Anticommutation bounds for the Γ model on a ring of 10

With Pauli matrices X, Y, Z on 10 sites, H is the sum of
−YᵢZⱼ − ZᵢYⱼ on i–j = 1–10, 2–3, 5–6, 8–9
−XᵢZⱼ − ZᵢXⱼ on i–j = 4–5, 7–8
−XᵢYⱼ − YᵢXⱼ on i–j = 1–2, 3–4, 6–7, 9–10
Bound its lowest eigenvalue E₀.

Bounds, including those on the stars' eigenvalues, are rounded outwards (lower ones down, upper ones up). Percentages come from the printed bounds.

The 20 terms alone give E₀ ≥ −20×1 = −20. If strings P anticommute in pairs, (Σ cP)² = Σ c². Split H into such groups, and add up their minima:
  −Y₁Z₁₀ − X₁Y₂ ≥ −√2
  −Z₁Y₁₀ − Y₉X₁₀ ≥ −√2
  −Y₂Z₃ − Y₃X₄ ≥ −√2
  −Z₂Y₃ − Y₁X₂ ≥ −√2
  −Y₅Z₆ − Y₆X₇ ≥ −√2
  −Z₅Y₆ − Z₄X₅ ≥ −√2
  −Y₈Z₉ − X₉Y₁₀ ≥ −√2
  −Z₈Y₉ − Z₇X₈ ≥ −√2
  −X₄Z₅ − X₃Y₄ ≥ −√2
  −X₇Z₈ − X₆Y₇ ≥ −√2
So E₀ ≥ −10×√2 ≥ −14.143.

Or split H into stars, each with half of each of one site's bonds. Their lowest eigenvalues are at least −1.367 for {1…10}, so E₀ ≥ −13.67.

From above, take a stabilizer state with Y₅Z₆ = Z₅Y₆ = X₇Z₈ = Z₇X₈ = X₁Y₂ = Y₁X₂ = X₃Y₄ = Y₃X₄ = X₉Y₁₀ = Y₉X₁₀ = +1. The other 10 terms average 0, as each anticommutes with one of these (Y₁Z₁₀ with X₁Y₂, Z₁Y₁₀ with X₁Y₂, Y₂Z₃ with Y₁X₂, Z₂Y₃ with X₁Y₂, Y₈Z₉ with X₇Z₈, Z₈Y₉ with Z₇X₈, X₄Z₅ with Y₅Z₆, Z₄X₅ with Y₅Z₆, …). So E₀ ≤ −10×1 = −10.

Diagonalization certifies −12.17201 ≤ E₀ ≤ −12.17200. Relative to that upper bound, the groups are 16% off, the stars 12% and the stabilizer state 18%. A moment bound minimizes ⟨H⟩ requiring only ⟨O†O⟩ ≥ 0, for O in the span of 1 and:
  the 30 single Paulis (405 moments after symmetry): no gain over −20
  the 20 terms, knowing only which anticommute (Lovász): E₀ ≥ −14.143, 16% off
  the terms, with their true products (180 moments): E₀ ≥ −14.143, 16% off
  + all strings on a site or bond (3240 moments, 8 s): E₀ ≥ −12.535, 3.0% off
  + products of touching terms (4512 moments, 19 s): E₀ ≥ −12.378, 1.7% off

Uncertified means of each type of term:
term | Lovász | last relaxation | a ground state
YZ | 0.707 | 0.551 | 0.542
ZY | 0.707 | 0.683 | 0.671
XZ | 0.707 | 0.751 | 0.739
ZX | 0.707 | 0.499 | 0.493
XY | 0.707 | 0.551 | 0.543
YX | 0.707 | 0.683 | 0.671